Weighted clusters for a compass-type model on the triangle-decorated tungsten carbide net, K = (1, 1)

Spins 1/2 with Pauli matrices σ = (X, Y, Z) sit on the infinite tungsten carbide net with an extra site joined to both ends of every bond. Its 3D cell has eight sites (A1, A2, B1 to B6), and A2(−1,0,0) is A2 shifted by (−1,0,0) cells. Each cell's 18 bonds form two symmetry classes:
class 1, K₁ = 1: x-bonds A1–A2, A1–A2(−1,0,0), A1–A2(0,1,0), A1–A2(0,0,1), A1–A2(−1,0,1), A1–A2(0,1,1) (original bonds, making a connected net)
class 2, K₂ = 1: y-bonds A1–B1, A1–B5(−1,0,0), A1–B6(0,1,0), A2–B2(0,0,−1), A2–B3, A2–B4; z-bonds A1–B2, A1–B3(−1,0,1), A1–B4(0,1,1), A2–B1, A2–B5, A2–B6 (making a connected net)
H = Σ K σᵞᵢσᵞⱼ counts each bond once. Here γ is the bond's own axis. Bound the ground-state energy per site, e.

Bounds are rounded outwards (lower ones down, upper ones up). Gaps and percentages come from the printed numbers.

Let k₁, k₂ be the means of ⟨σᵞσᵞ⟩ over each class. Then e = 0.75 k₁ + 1.5 k₂. A symmetry that permutes the bonds' axes permutes X, Y and Z with them, by a rotation that includes time reversal if the permutation is odd. A site's half of its bonds splits by axis into anticommuting sums, with norms (3, 1.5, 1.5) at A1 and (0.5, 0.5) at B1. Their squares add, so e ≥ −(1/4)√(3² + 1.5² + 1.5²) − (3/4)√(0.5² + 0.5²) ≥ −1.4489.

Any state bounds e from above. These repeat a unit along the given cell vectors, perhaps with commuting or disjoint gates on top, so that interval arithmetic can evaluate them on the infinite lattice.
optimized unit | repeated by | e ≤
eight unentangled spins | (1,0,0) (0,1,0) (0,0,1) | −0.9375 + 10⁻⁶
eight spins with 18 commuting gates exp(−iθSᶻSᶻ), one a bond, in local axes | (1,0,0) (0,1,0) (0,0,1) | −0.9978
one 16-site, one 6-site and two 1-site clusters | (1,1,−1) (1,0,1) (0,1,1) | −0.9878
one 16-site cluster joined by three 4-site gates | (1,2,0) (1,0,0) (0,0,1) | −1.0095

For Anderson's cluster bound, spread one cell's total couplings, 6 for k₁ and 12 for k₂, over the matching terms in a cluster, to make an operator W. Averaged over its symmetry copies, ⟨W⟩ = 8e in the ground state, so e ≥ λ/8 for its lowest eigenvalue λ. The weights can be tuned, and other terms added with weights that cancel over equivalent places, since neither changes that average. These are six of 50 clusters tried with tuned weights, each the best trade-off of bound and simplicity in its size range, except V, picked as a weaker contrast:
I, A1 with four of its twelve neighbours: A1, B1, A2, B2, A2(0,0,1)
II, B1 with its two neighbours and four further sites: B1, A1, A2, B2, B2(0,0,−1), A1(0,0,−1), A2(0,0,1)
III, B1 with its two neighbours and six further sites: B1, A1, A2, B2, B2(0,0,−1), A1(0,0,−1), A2(0,0,1), B1(0,0,1), B1(0,0,−1)
IV, B1 with its two neighbours and eight further sites: B1, A1, A2, B2(0,0,−1), A1(0,0,−1), B2, A2(−1,0,0), A2(0,1,0), B5(−1,0,0), B6(0,1,0), A2(0,0,1)
V, a class-1 square with seven of its 35 neighbours: A1, A2, A1(1,0,0), A2(0,0,1), A1(0,−1,0), B6, B4(0,0,1), B1, B2, B5, B3(0,0,1)
VI, a class-2 bond with nine of its eleven neighbours and two further sites: A1, B1, A2, B5(−1,0,0), B6(0,1,0), A2(−1,0,0), A2(0,1,0), A1(0,0,−1), B3(−1,0,1), B4(0,1,1), A2(−1,0,1), A2(0,1,1), B2(0,0,−1)

The table has certified lower bounds on e, with the number of free weights in brackets. The gap is from a row's best bound to the best trial state's energy, relative to that energy's magnitude, 1.0095.
cluster | sites | bonds by class | equal weights | tuned weights | added pair terms | added four-site terms | gap | seconds
I | 5 | 2+4 | −1.2381 | −1.2007 (1) | −1.2007 (4) | none free | 19% | 0.1
II | 7 | 3+6 | −1.2084 | −1.1667 (3) | −1.1667 (14) | −1.1627 (64) | 15% | 0.7
III | 9 | 3+8 | −1.1938 | −1.1586 (4) | −1.1586 (30) | not run | 15% | 0.5
IV | 11 | 7+10 | −1.2571 | −1.1513 (11) | −1.1373 (81) | not run | 13% | 18
V | 11 | 6+12 | −1.2303 | −1.1922 (1) | −1.1922 (4) | not run | 18% | 0.9
VI | 13 | 8+12 | −1.2274 | −1.1388 (11) | not run | not run | 13% | 18
On IV, tuned weights close 43% of the gap from −1.2571 and added pair terms 5.7%. The 9 sites of III beat the 11 of V by 0.0336.

Number the sites of VI from 1 to 13. Each row's terms share its weight evenly.
for | terms | equal weight | mean in a ground state of that W | tuned weight
k₁ | 1–3 | 0.75 | −0.463 | 2.8
k₁ | 1–6, 1–7 | 1.5 | −0.531 | 1.39
k₁ | 1–11, 1–12 | 1.5 | −0.377 | 1.53
k₁ | 3–8 | 0.75 | −0.620 | 0.67
k₁ | 6–8, 7–8 | 1.5 | −0.790 | −0.39
k₂ | 1–2 | 1 | −0.619 | 1.81
k₂ | 1–4, 1–5 | 2 | −0.600 | 1.93
k₂ | 1–9, 1–10 | 2 | −0.279 | 3.42
k₂ | 2–3 | 1 | −0.444 | 1.78
k₂ | 3–13 | 1 | −0.538 | 1.23
k₂ | 4–6, 5–7 | 2 | −0.501 | 0.74
k₂ | 8–13 | 1 | −0.420 | 0.05
k₂ | 9–11, 10–12 | 2 | −0.839 | 1.04
Equal weights let k₂ be −0.839 on 9–11 but −0.279 on the equivalent 1–9. Tuning gives these two terms the weights 0.52 and 1.7, and both means become −0.469 in a mixture of the tuned W's lowest states. With these rounded weights, interval Cholesky factorization proves W ≥ −9.1101, so e ≥ −1.1388.

The best lower bound is the table's entry for IV with added pair terms, whose certificate isn't printed. So −1.1373 ≤ e ≤ −1.0095, which is 0.0720 to 0.1998 below the unentangled state's −0.9375.
uncertified mean | optimum of cluster IV | best trial state | difference × coefficient in e
k₁ | −0.5444 | −0.6693 | −0.0937
k₂ | −0.4860 | −0.3384 | 0.2214
The last column adds up to 0.1277, which differs from cluster IV's gap of 0.1278 owing to rounding.

Retuning cluster IV, without added terms, at other values of K₂ gives these bounds, beside its uncertified means:
K₂ | e ≥ | k₁ | k₂
0.25 | −0.7741 | −0.97 | −0.13
0.5 | −0.8511 | −0.85 | −0.28
0.75 | −0.9813 | −0.70 | −0.41
1.25 | −1.3462 | −0.44 | −0.54
1.5 | −1.5560 | −0.35 | −0.57
2 | −1.9991 | −0.25 | −0.60
Used as a trial state at another K₂, the original ground state has energy e + (1.5 k₂)(K₂ − 1), which can't be below that row's bound. Since e ≤ −1.0095, K₂ = 2 gives k₂ ≥ (−1.9991 + 1.0095)/1.5 ≥ −0.660 and K₂ = 0.5 gives k₂ ≤ (−0.8511 + 1.0095)/(−0.75) ≤ −0.211.